The mean square radius and mean inverse radius of an exciton in Haken's polaron potential, for l = 1

One particle moves in the 3D continuum with H = −½∇² + V, where V = −1/r − exp(−r/4)/(6r) − exp(−r/2)/(6r). Its lowest state with angular momentum l = 1 is ψ, with energy E₀. Enclose the mean square radius ⟨r²⟩ and the mean inverse radius ⟨1/r⟩, using trial functions that are r exp(−κr) times a polynomial of n terms. Bounds are rounded outwards. Widths are taken from the printed bounds; other table entries, intermediate steps and diagnostics use unrounded values.

The bound τ is rounded up, except where it multiplies another number. The table's energies E are rounded up too.

The exponentials are at most 1, so V ≥ −4/(3r), and the second l = 1 level is at least that Coulomb problem's, β = −8/81.

Take the radial trial function φ = g = r exp(−3r/5). Averages over the density g²r² are [rᵏ exp(−μr)] = (324/3125)(k + 4)!/(6/5 + μ)^(k + 5). Hφ = hg, with h = 1/(5r) − 9/50 − exp(−r/4)/(6r) − exp(−r/2)/(6r). So E = [h] ≈ 3/50 − 9/50 − 0.02345433 − 0.01241364 ≈ −0.15587, and [h²] ≈ 0.0244312, which before rounding leaves the variance σ² ≈ 0.00013636. By Temple and Eckart, φ's angle to ψ has tan θ ≤ τ = σ/(β − E) = 0.011677/0.057103 ≈ 0.2045.

A small angle alone does not bound an unbounded A. But expanding ⟨ψ|A|φ⟩ about either state shows that their means differ by at most τ(Δ + Δ_ψ), where Δ and Δ_ψ are the standard deviations of A in φ and ψ. For A = r², φ has ⟨A⟩ = 125/6 ≈ 20.83 and ⟨A²⟩ = 21875/27, so Δ = 19.39. The gap limits ψ's spread: Aψ's excited part has the energy ½⟨A′²⟩, so Δ_ψ² ≤ ⟨A′²⟩/(2(β − E)) = 35.02⟨r²⟩. The unknown X = ⟨r²⟩ then obeys X ≤ 24.80 + 1.210√X, so X ≤ 31.61. From below, A ≥ 0 is enough (Weinhold): ⟨A⟩ ≥ ⟨ψ|A|φ⟩²/20.83 ≥ (20.83 − 0.2045×19.39)²/(20.83(1 + τ²)) ≈ 13.10.

For A = 1/r, φ has ⟨A⟩ = 3/10 = 0.3 and ⟨A²⟩ = 3/25, so Δ = 0.1732. For l = 1, the kinetic energy T obeys T/2 − 4/(3r) ≥ −4/9, so T ≤ 2(H + 4/9), and Hardy's 1/r² ≤ 8T/9 gives Δ_ψ² ≤ 0.5130 − ⟨A⟩² ≤ 0.6804², with the lower bound found next. So ⟨A⟩ ≤ 0.3000 + 0.2045×(0.1732 + 0.6804) ≈ 0.4746. From below, A ≥ 0 is enough (Weinhold): ⟨A⟩ ≥ ⟨ψ|A|φ⟩²/0.3000 ≥ (0.3000 − 0.2045×0.1732)²/(0.3000(1 + τ²)) ≈ 0.2239.

Each row takes the round κ with the least τ, in a range set by a numerical estimate of ⟨r⟩, with round coefficients up to n = 2 and Ritz vectors beyond, all evaluated in exact rationals. The times leave out the search:
n | κ | ms | E | σ | τ | ⟨r²⟩ in φ | in ψ | ⟨1/r⟩ in φ | in ψ
1 | 3/5 | 0.6 | −0.155867 | 0.0117 | 0.205 | 20.83 | [13.1, 31.7] | 0.3000 | [0.223, 0.475]
2 | 3/5 | 1 | −0.155883 | 0.00787 | 0.138 | 19.36 | [14.4, 26.0] | 0.3109 | [0.258, 0.428]
3 | 2/3 | 3 | −0.156032 | 0.000966 | 0.0169 | 20.61 | [19.9, 21.5] | 0.3060 | [0.299, 0.321]
4 | 2/3 | 4 | −0.156032 | 0.000860 | 0.0151 | 20.61 | [20.0, 21.4] | 0.3060 | [0.300, 0.319]
6 | 3/4 | 9 | −0.156032 | 9.43×10⁻⁵ | 0.00165 | 20.61 | [20.54, 20.70] | 0.3060 | [0.3054, 0.3074]
8 | 3/4 | 15 | −0.156032 | 6.98×10⁻⁶ | 0.000122 | 20.614 | [20.609, 20.620] | 0.30602 | [0.30598, 0.30613]
12 | 4/5 | 32 | −0.156032 | 7.63×10⁻⁸ | 1.34×10⁻⁶ | 20.61427 | [20.61421, 20.61434] | 0.3060249 | [0.3060244, 0.3060261]

The last intervals are 0.00063% and 0.00056% of their middles wide. Finite differences (uncertified) give ⟨r²⟩ = 20.61 and ⟨1/r⟩ = 0.3060, and the rest of the spectrum from −0.0628, so β keeps 61% of the gap. The worked φ's true tan θ is 0.020, against 0.21. For ⟨r²⟩, the true Δ_ψ is 19.8, against the last row's bound of 26.9.